Inner projections for Hooke's atom

Two electrons in ℝ³ have H = ½(p₁² + p₂² + r₁² + r₂²) + V in oscillator units, with V = 1/r at distance r. In atomic units that is ω = 1. E is the second level with relative angular momentum 1 (a triplet) and an unexcited centre of mass.

Bounds are rounded outwards (lower ones down, upper ones up). Gaps come from the printed numbers.

Write the state as f(r) times the free r exp(−r²/4). On f, H = 4 + K + V, and means ⟨…⟩ have the weight r⁴ exp(−r²/2). Here Krᵏ = k rᵏ − k(k + 3) rᵏ⁻², so Kr = −4/r + r and Kr² = −10 + 2r². Its levels are 0, 2, 4, 6, … ⟨Krᵏ⟩ = 0 and ⟨r⟩ = μ = (8/3)√(2/π) ≈ 2.127692 give ⟨r⁻¹⟩ = (1/4)μ, ⟨r²⟩ = 5, ⟨r³⟩ = 6μ, ⟨r⁴⟩ = 35 and ⟨r⁵⟩ = 48μ.

Schwarz's inequality gives V ≥ |g⟩⟨g|/⟨g²/V⟩ for any g. Choosing g = (K − ε)f makes this weaker repulsion solvable: it lifts as many of K's levels above ε as the quadratic form G = ⟨fg⟩ + ⟨g²/V⟩ has negative directions. Try f = 1 − (1/5)r², with Kf = 2 − (2/5)r² and 1/V = r:
⟨f²⟩ = ⟨1 − (2/5)r² + (1/25)r⁴⟩ = 1 − 2 + 7/5 = 2/5
⟨rf²⟩ = ⟨r − (2/5)r³ + (1/25)r⁵⟩ = μ − (12/5)μ + (48/25)μ = (13/25)μ.
So G ≈ 1.1064(ε − 2)² − 0.40000(ε − 2), negative from 2.000 to 2.362. Hence E − 4 ≥ 2.361.

At ε = 2.458, one of two levels must be lifted:
f = 1 + 0.55r − 0.42r²
g = −2.2/r + 1.742 − 0.8019r + 0.19236r²
⟨fg⟩ ≈ −0.418966
⟨g²/V⟩ ≈ 0.418693.
G ≈ −0.000273 < 0, so E − 4 ≥ 2.458. Bazley's projection on 2, 3, 4, 8 and 16 of K's eigenfunctions gives 2.399, 2.442, 2.454, 2.4654 and 2.46793.

Building f from the first n of 1, r, r², …, with Rayleigh–Ritz in the same, encloses E − 4. Gaps are relative to V's shift of this level, about 0.469.
n | lower | upper | gap | time
3 | 2.458 | 2.471 | 2.8% | 10 ms
4 | 2.468686 | 2.468758 | 0.015% | 10 ms
6 | 2.468752814 | 2.468752870 | 1.2×10⁻⁵% | 20 ms
So 6.468752814 ≤ E ≤ 6.468752870.